Rydberg blockade on a 20-site fragment of the face-centred cubic lattice, at detuning Δ = 4

Among 20 atoms, the blockaded pairs are 1–2, 1–5, 1–6, 2–5, 2–6, 3–4, 3–7, 3–8, 4–7, 4–8, 5–6, 6–10, 6–12, 7–8, 7–9, 7–11, 9–11, 9–15, 10–11, 10–12, 10–14, 11–15, 12–14, 13–14, 13–17, 13–18, 14–17, 14–18, 15–16, 15–19, 15–20, 16–19, 16–20, 17–18, 19–20. No such pair may be doubly excited. In units of half the Rabi frequency, H = −Σ σˣᵢ − Δk on the allowed configurations, where k counts excited atoms and Δ = 4. Bound the lowest energy E₀.

Bounds, including those on Hψ/ψ, ⟨k⟩ and the cliques' levels, are rounded outwards (lower ones down, upper ones up). Widths come from the printed bounds.

Keeping the blockade only inside the cliques {1,2,5,6}, {3,4,7,8}, {9,11}, {10,12}, {13,14,17,18}, {15,16,19,20} enlarges the space, which can only lower the energy. Each clique is then a superatom whose drive grows as √size, with lowest level −(4 + √(16 + 4×4))/2 > −4.829 and −(4 + √(16 + 4×2))/2 > −4.45, so E₀ ≥ −4×4.829 − 2×4.45 = −28.216.

Off-diagonal elements are ≤ 0, so E₀ ≥ min Hψ/ψ for any ψ > 0 (Barta). The N(k) configurations with k excitations leave at most F(k) atoms free to be excited. Take ψ = 1.4ᵏ. Then Hψ/ψ (last column) is lowest for an excited set that leaves the most free:
k | N | such a set | its free atoms | F | −k/1.4 − 4k − 1.4F ≥
0 | 1 | {} | {1…20} | 20 | −28
1 | 20 | {1} | {3,4,7…20} | 16 | −27.12
2 | 155 | {1,12} | {3,4,7,8,9,11,13,15…20} | 13 | −27.63
3 | 584 | {1,12,13} | {3,4,7,8,9,11,15,16,19,20} | 10 | −28.15
4 | 1090 | {1,3,9,10} | {13,16…20} | 6 | −27.26
5 | 900 | {1,3,9,10,13} | {16,19,20} | 3 | −27.78
6 | 243 | {1,3,9,10,13,16} | {} | 0 | −28.29
So this ψ gives E₀ ≥ −28.29. From above, ψ = 2.2ᵏ weights the rows by N×4.84ᵏ, mostly k = 3 (1.07%), k = 4 (9.68%), k = 5 (38.67%) and k = 6 (50.53%). The unrounded weights give ⟨k⟩ ≥ 5.385, so E₀ ≤ −(4 + 2/2.2)⟨k⟩ ≤ −26.43.

Now let ψ be any function of k. Barta gives E₀ ≥ −27.92 if every ratio r(k) = ψ(k+1)/ψ(k) has F(k)r(k) ≤ 27.92 − 4k − k/r(k−1). Rounding each down:
  r(0) = 27.92/20 → 1.396
  r(1) = (27.92 − 4 − 1/1.396)/16 → 1.45
  r(2) = (27.92 − 8 − 2/1.45)/13 → 1.426
  r(3) = (27.92 − 12 − 3/1.426)/10 → 1.381
  r(4) = (27.92 − 16 − 4/1.381)/6 → 1.503
  r(5) = (27.92 − 20 − 5/1.503)/3 → 1.531
and finally 27.92 − 24 − 6/1.531 ≈ 0.00099 ≥ 0. This is a tridiagonal eigenproblem with squared off-diagonals (k+1)F(k) = 20, 32, 39, 40, 30, 18. Rayleigh's upper bound replaces F(k) by its mean (k+1)N(k+1)/N(k), giving 20, 2²×155/20 ≈ 31.0, 3²×584/155 ≈ 33.9, 4²×1090/584 ≈ 29.9, 5²×900/1090 ≈ 20.6, 6²×243/900 ≈ 9.72.

Or each excited atom brings its own factor:
atoms | neighbours | factor | true occupation ≈
1…5, 8, 13, 16…20 | 1: {2,5,6} | 1.55 | 0.29
9, 12 | 9: {7,11,15} | 1.92 | 0.69
10, 11 | 10: {6,11,12,14} | 1.92 | 0.23
6, 7, 14, 15 | 6: {1,2,5,10,12} | 0.34 | 0.0004
Of the 2993 configurations, none is worse than the first of these three:
  {6,7,14,15} excited, none free: −16 − 4/0.34 ≥ −27.765
  {6,11,14} excited, {3,4,8,16,19,20} free: −12 − 2/0.34 − 1/1.92 − 6×1.55 ≥ −27.704
  {6,9,14} excited, {3,4,8,16,19,20} free: −12 − 2/0.34 − 1/1.92 − 6×1.55 ≥ −27.704
So E₀ ≥ −27.765, against −28.29 with one factor.

Barta's and Rayleigh's bounds, each optimized separately, with parameters counted after symmetry and widths relative to the 3.3701 that driving provably gains below −24:
  ψ(k), from the two tridiagonal eigenvalues (6 parameters): [−27.9185, −26.4770], 43%
  a factor per excited atom (4 parameters): [−27.6265, −27.3493], 8.2%
  × a function of k (9 parameters): [−27.5399, −27.3494], 5.7%
  × a factor per free atom (12 parameters): [−27.3888, −27.3687], 0.60%
  × second-neighbour pair factors (15 parameters): [−27.3834, −27.3689], 0.43%
  eigenvector (all 2993 configurations): [−27.3702, −27.3701]

Eigenvectors also give E₀ ≥ −26.0426 at Δ = 3.75 and −28.7124 at 4.25. By concavity in Δ, the ground state's ⟨k⟩ lies between 4(27.3701 − 26.0426) = 5.31 and 4(28.7124 − 27.3701) = 5.3692. So a measurement finds one of the 243 maximum independent sets with probability ≥ ⟨k⟩ − 5 ≥ 0.31 (numerically 0.50).